BN¹¹⁺ at a bond length of 1.5, 5gπ state: a lower bound for an excited state, by cutting at its nodes

An electron moves around two fixed nuclei on the z axis: A, of charge 7, at z = −0.75, and B, of charge 5, at z = 0.75. Its distances are a from A and b from B. In atomic units, without the constant Coulomb energy between A and B,
  H = −∇²/2 + V, with V = −7/a − 5/b.
Use the prolate spheroidal coordinates λ = 2(a + b)/3 and μ = 2(a − b)/3, and let p = λ² − μ², so that λ ≥ 1, −1 ≤ μ ≤ 1 and V = 8μ/(3p) − 16λ/p. The eigenfunctions with angular momentum 1 about the axis can be taken to be (x + iy) times a function of λ times a function of μ. E is the energy of the one with no nodes in λ and three nodes in μ, named here by its united-atom limit. Numerically, E ≈ −3.12172 (computed). The task is to prove E ≥ −3.13 without a basis set.

With the factor x + iy taken out, 1.125p(H + 3.13) acts as the sum of
  L = −(λ² − 1)∂²/∂λ² − 4λ∂/∂λ + 3.52125λ² − 18λ and
  M = −(1 − μ²)∂²/∂μ² + 4μ∂/∂μ + 3μ − 3.52125μ².
Let F be L's eigenvalue with no nodes, and G be M's with three nodes. If −3.13 is replaced by a higher energy, F + G falls, because p > 0, and it vanishes at E. So the claim is that F + G ≥ 0. Numerically F ≈ −16.3198 and G ≈ 16.3717, so the two lower bounds can afford to lose 0.0519 between them.

To bound an eigenvalue with n nodes, cut the range at any n points. Vanishing there is n conditions, so by the min–max principle the eigenvalue is at least the lowest of the pieces' own lowest eigenvalues, for functions that vanish at the cuts. Nothing is lost if the cuts are at the true nodes. By Barta's inequality, a piece's lowest eigenvalue is at least the infimum of w = Lφ/φ, or Mφ/φ, for any smooth φ that is positive inside it. Take φ to be exp(−S) times a factor that vanishes at the cuts, with separate coefficients in S on each piece. Each round works on one variable, and first tries moving its cuts, if any are free to move. If there are none, or that wins back too little of the loss, it adds a term instead. The terms to try are drawn at random from a short list, with some constants sized from the computed mean of λ. They are judged by the total over the pieces, since moving the cuts can share out a gain. Optimized values are only computed. The losses come from the printed numbers, as does the final percentage, which is rounded up.

λ needs no cut.
On λ ≥ 1, with φ = exp(−αλ),
  w = −α²(λ² − 1) + (4α − 18)λ + 3.52125λ².
The best choice is α ≈ 0.885, for which inf w ≈ −18.31.

First cut μ at the nodes of the united atom's spherical harmonic, μ = −0.65, 0 and 0.65.
On −1 ≤ μ ≤ −0.65, with φ = (−0.65 − μ) exp(−αμ),
  w = −α²(1 − μ²) + (3 − 4α)μ − 3.52125μ² − 2α(1 − μ²)/(−0.65 − μ) − 4μ/(−0.65 − μ).
The best choice is α ≈ 1.91, for which inf w ≈ 12.1.
On −0.65 ≤ μ ≤ 0, with φ = −μ(0.65 + μ) exp(−αμ),
  w = −α²(1 − μ²) + (3 − 4α)μ − 3.52125μ² + (−2 + 2.6μ + 10μ²)/(μ(0.65 + μ)) − 2α(1 − μ²)(−0.65 − 2μ)/(μ(0.65 + μ)).
The best choice is α ≈ 1.07, for which inf w ≈ 15.9.
On 0 ≤ μ ≤ 0.65, with φ = μ(0.65 − μ) exp(−αμ),
  w = −α²(1 − μ²) + (3 − 4α)μ − 3.52125μ² − (−2 − 2.6μ + 10μ²)/(μ(0.65 − μ)) + 2α(1 − μ²)(0.65 − 2μ)/(μ(0.65 − μ)).
The best choice is α ≈ −0.923, for which inf w ≈ 18.0.
On 0.65 ≤ μ ≤ 1, with φ = (μ − 0.65) exp(−αμ),
  w = −α²(1 − μ²) + (3 − 4α)μ − 3.52125μ² + 2α(1 − μ²)/(μ − 0.65) + 4μ/(μ − 0.65).
The best choice is α ≈ −1.76, for which inf w ≈ 17.2.

Round 1. The bounds lose 2.0 on F and 4.3 on G, so work on G. The lowest piece is −1 ≤ μ ≤ −0.65. A piece's level rises as it shrinks, so adjust the cuts numerically, towards equal bounds. Rounded, the new cuts are at μ = −0.707, −0.077 and 0.625, and inf w on the pieces is 15.87, 15.92, 15.88 and 15.90.

Round 2. The bounds lose 2.0 on F and 0.50 on G, so work on F. The best S is about 0.9λ, for which w is −11.7, −15.3, −18.3, −2.1 and 131.9 at λ = 1.1, 1.6, 2.6, 5.1 and 10.1. Try another term in S:
  term | inf w
  ln(3 + λ) | −17.305
  1/(1 + λ) | −16.414
  1/(3 + λ) | −16.592
  1/λ | −17.147
Keep 1/(1 + λ), so that S = αλ + β/(1 + λ).

Round 3. The bounds lose 0.094 on F and 0.50 on G, so work on G. An attempt to move the cuts gains little. The piece whose bound is furthest below its own computed level is −0.077 ≤ μ ≤ 0.625, where the best S is about −0.73μ, for which w is 39.09, 17.18, 15.88, 16.28 and 18.28 at μ = −0.04, 0.11, 0.27, 0.43 and 0.57. Try another term in S:
  term | inf w on each piece
  ln(2 + μ) | 16.147, 16.170, 16.318, 16.194
  ln(2 − μ) | 16.198, 16.310, 16.146, 16.136
  μ⁶ | 16.102, 15.983, 15.908, 16.084
  μ² | 16.183, 16.249, 16.237, 16.176
Keep μ², which has the highest total, so that S = αμ + βμ².

Round 4. The bounds lose 0.094 on F and 0.20 on G, so work on G. An attempt to move the cuts gains little. The piece whose bound is furthest below its own computed level is −0.077 ≤ μ ≤ 0.625, where the best S is about −0.902μ + 0.22μ², for which w is 29.53, 16.65, 16.27, 16.54 and 16.70 at μ = −0.04, 0.11, 0.27, 0.43 and 0.57. Try another term in S:
  term | inf w on each piece
  μ³ | 16.237, 16.435, 16.505, 16.237
  μ⁶ | 16.233, 16.386, 16.407, 16.231
  1/(2 − μ) | 16.238, 16.448, 16.476, 16.231
Keep μ³, which has the highest total, so that S = αμ + βμ² + γμ³.

Round 5. The bounds lose 0.094 on F and 0.13 on G, so work on G. The lowest piece is 0.625 ≤ μ ≤ 1. A piece's level rises as it shrinks, so adjust the cuts numerically, towards equal bounds. Rounded, the new cuts are at μ = −0.70839, −0.07753 and 0.62724, and inf w on the pieces is 16.3520, 16.3520, 16.3523 and 16.3521.

Round 6. The bounds lose 0.094 on F and 0.020 on G, so work on F. The best S is about 1.4886λ + 7.71/(1 + λ), for which w is −16.346, −16.378, −16.399, −13.439 and 30.745 at λ = 1.1, 1.6, 2.6, 5.1 and 10.1. Try another term in S:
  term | inf w
  ln(1 + λ) | −16.3439
  λ³ | not tried, as it would send w to −∞ for large λ
  ln(λ) | −16.3904
Keep ln(1 + λ), so that S = αλ + β/(1 + λ) + γ ln(1 + λ).

The bounds are now about −16.3439 and 16.3520, whose sum is safely positive. So it is enough to prove F ≥ −16.348 and G ≥ 16.348. On each piece, try subsets of the terms, and keep the fewest that leave room for rounding. Round their coefficients one at a time, optimizing the rest again. With these rounded coefficients, each piece's inequality is one for a polynomial on an interval, and is proved by Bernstein subdivision:
  λ ≥ 1: φ = exp(−S) with S = 1.757λ + 4.9/(1 + λ) − 1.7 ln(1 + λ) gives w ≥ −16.348
  −1 ≤ μ ≤ −0.70839: φ = (−0.70839 − μ) exp(−S) with S = 5.593μ + 2.7μ² + 0.7μ³ gives w ≥ 16.348
  −0.70839 ≤ μ ≤ −0.07753: φ = (0.70839 + μ)(−0.07753 − μ) exp(−S) with S = 1.793μ + 0.68μ² + 0.3μ³ gives w ≥ 16.348
  −0.07753 ≤ μ ≤ 0.62724: φ = (0.62724 − μ)(0.07753 + μ) exp(−S) with S = −1.072μ + 0.63μ² − 0.34μ³ gives w ≥ 16.348
  0.62724 ≤ μ ≤ 1: φ = (μ − 0.62724) exp(−S) with S = −3.839μ + 1.9μ² − 0.5μ³ gives w ≥ 16.348
Hence F + G ≥ 0, and E ≥ −3.13, which is within 0.27% of the computed E.